A particle in a wavy disc with the harmonics 3 and 6

A hard wall follows (ρ cos t, ρ sin t), with ρ = 1 + 0.05 cos 3t + 0.02 cos 6t. Bound the lowest eigenvalue λ of the continuum −∇² inside.

Bounds, including those on the sums u and v, are rounded outwards (lower ones down, upper ones up). Percentages come from the printed bounds.

The area is 1.00145π, so Faber–Krahn gives λ ≥ 5.774. In polar coordinates, these two sums solve −∇²ψ = k²ψ exactly, for k = 2.41 and 2.42:

u = J₀(2.41r) + 0.29 J₃(2.41r) cos 3θ + 6.3 J₆(2.41r) cos 6θ − 390 J₉(2.41r) cos 9θ
v = J₀(2.42r) + 0.29 J₃(2.42r) cos 3θ + 6.1 J₆(2.42r) cos 6θ − 380 J₉(2.42r) cos 9θ

Along the part of the wall that symmetry doesn't repeat, with each term rounded to four decimals and left out if that gives zero:

t | r | u on the wall | v on the wall
0° | 1.070 | −0.0867 + 0.0671 + 0.0316 − 0.0090 = 0.0030 | −0.0918 + 0.0677 + 0.0313 − 0.0090 = −0.0018
10° | 1.053 | −0.0673 + 0.0562 + 0.0145 = 0.0034 | −0.0724 + 0.0567 + 0.0143 = −0.0014
20° | 1.015 | −0.0213 + 0.0300 − 0.0118 + 0.0057 = 0.0026 | −0.0264 + 0.0302 − 0.0117 + 0.0057 = −0.0022
30° | 0.980 | 0.0225 − 0.0194 = 0.0031 | 0.0174 − 0.0192 = −0.0018
40° | 0.965 | 0.0418 − 0.0268 − 0.0089 − 0.0036 = 0.0025 | 0.0366 − 0.0270 − 0.0088 − 0.0037 = −0.0029
50° | 0.967 | 0.0396 − 0.0465 + 0.0090 = 0.0021 | 0.0344 − 0.0470 + 0.0089 = −0.0037
60° | 0.970 | 0.0353 − 0.0542 + 0.0183 + 0.0038 = 0.0032 | 0.0302 − 0.0547 + 0.0181 + 0.0039 = −0.0025

A fine grid with a bound on the second derivative proves u ≥ 0.0017 and v ≤ −0.0013 on the whole wall. As v(0) = 1, a nodal domain of v lies inside, so λ ≤ 2.42² = 5.8564. If u were negative somewhere inside, that nodal domain would have the level 2.41², and so by Faber–Krahn an area of at least 0.9957π. For r ≤ 0.1, |Jₘ(x)| ≤ (x/2)ᵐ/m! gives u ≥ J₀(0.241) − 0.001 > 0. The remaining area 0.99145π is too small. So u is positive, and by Barta λ ≥ 2.41² = 5.8081. Linear programs for the coefficients, which must leave a margin for the gaps in the grid, give:

highest order | lower | upper | gap/upper | time
0 | 5.05 | 6.22 | 19% | 0.1 s
3 | 5.63 | 6.03 | 6.6% | 0.2 s
6 | 5.787 | 5.881 | 1.6% | 0.3 s
12 | 5.8290 | 5.8387 | 0.17% | 0.4 s
21 | 5.83350 | 5.83415 | 0.011% | 0.6 s

The best lower bound, 5.83350, beats Faber–Krahn by 1.0%.